Anticommutation bounds for Ising bonds with mixed axes on a 12-site fragment of the triangular lattice

With Pauli matrices X, Y, Z on 12 sites, H is the sum of
XᵢXⱼ on i–j = 1–2, 1–4, 1–5, 2–5, 3–6, 4–5, 4–7, 6–7, 6–8, 7–9, 9–10, 9–11, 10–11, 10–12, 11–12
ZᵢZⱼ on i–j = 3–4, 3–7, 7–8, 8–9
Bound its lowest eigenvalue E₀.

Bounds, including those on the stars' eigenvalues, are rounded outwards (lower ones down, upper ones up). Percentages come from the printed bounds.

The 19 terms alone give E₀ ≥ −19×1 = −19. If strings P anticommute in pairs, (Σ cP)² = Σ c². Split H into such groups, and add up their minima:
  X₁X₄ + Z₃Z₄ ≥ −√2
  X₃X₆ + Z₃Z₇ ≥ −√2
  X₇X₉ + Z₇Z₈ ≥ −√2
  X₉X₁₀ + Z₈Z₉ ≥ −√2
  the 11 terms left, one by one, ≥ −11
So E₀ ≥ −11×1 − 4×√2 ≥ −16.657.

Halving some terms between two groups does better:
  X₁X₄ + 0.5Z₃Z₄ ≥ −√1.25
  X₃X₆ + 0.5Z₃Z₇ ≥ −√1.25
  X₄X₅ + 0.5Z₃Z₄ ≥ −√1.25
  X₄X₇ + 0.5Z₇Z₈ ≥ −√1.25
  X₆X₇ + 0.5Z₃Z₇ ≥ −√1.25
  X₆X₈ + 0.5Z₇Z₈ ≥ −√1.25
  X₇X₉ + 0.5Z₈Z₉ ≥ −√1.25
  X₉X₁₀ + 0.5Z₈Z₉ ≥ −√1.25
  the 7 terms left, one by one, ≥ −7
So E₀ ≥ −7×1 − 8×√1.25 ≥ −15.945.

Or split H into stars, each with half of each of one site's bonds. Their lowest eigenvalues are at least −1.5 for {1,5,6,10,11}, −1 for {2,12}, −1.119 for {3,8}, −1.582 for {4,9} and −1.803 for {7}, so E₀ ≥ −16.705.

From above, take a stabilizer state with X₁X₂ = X₁X₄ = X₂X₅ = X₃X₆ = X₄X₇ = X₆X₇ = X₆X₈ = X₇X₉ = X₉X₁₀ = X₉X₁₁ = X₁₀X₁₂ = −1. Then X₄X₅ = X₁X₂·X₁X₄·X₂X₅ = −1, X₁₁X₁₂ = X₉X₁₀·X₉X₁₁·X₁₀X₁₂ = −1, X₁X₅ = X₁X₂·X₂X₅ = +1 (frustrated) and X₁₀X₁₁ = X₉X₁₀·X₉X₁₁ = +1 (frustrated). The other 4 terms average 0, as each anticommutes with one of these (Z₃Z₄ with X₁X₄, Z₃Z₇ with X₃X₆, Z₇Z₈ with X₄X₇, Z₈Z₉ with X₆X₈). So E₀ ≤ −13×1 + 2×1 = −11.

A Lanczos vector on 4096 states certifies E₀ ≤ −11.51444. Relative to that upper bound, the groups are 38% off, the stars 45% and the stabilizer state 4.5%. A moment bound minimizes ⟨H⟩ requiring only ⟨O†O⟩ ≥ 0, for O in the span of 1 and:
  the 36 single Paulis (38 moments after symmetry): E₀ ≥ −15.001, 30% off
  the 19 terms, knowing only which anticommute (Lovász): E₀ ≥ −15.849, 38% off
  the terms, with their true products (56 moments): E₀ ≥ −11.849, 2.9% off
  + all strings on a site or bond (209 moments, 0.2 s): E₀ ≥ −11.5166, 0.019% off
  + products of touching terms (281 moments, 0.3 s): E₀ ≥ −11.51445, <0.001% off
  + products of any two terms (757 moments, 3 s): E₀ ≥ −11.51445, <0.001% off

Uncertified means of each type of term:
term | Lovász | last relaxation | a ground state
XX | −0.948 | −0.697 | −0.697
ZZ | −0.406 | −0.265 | −0.265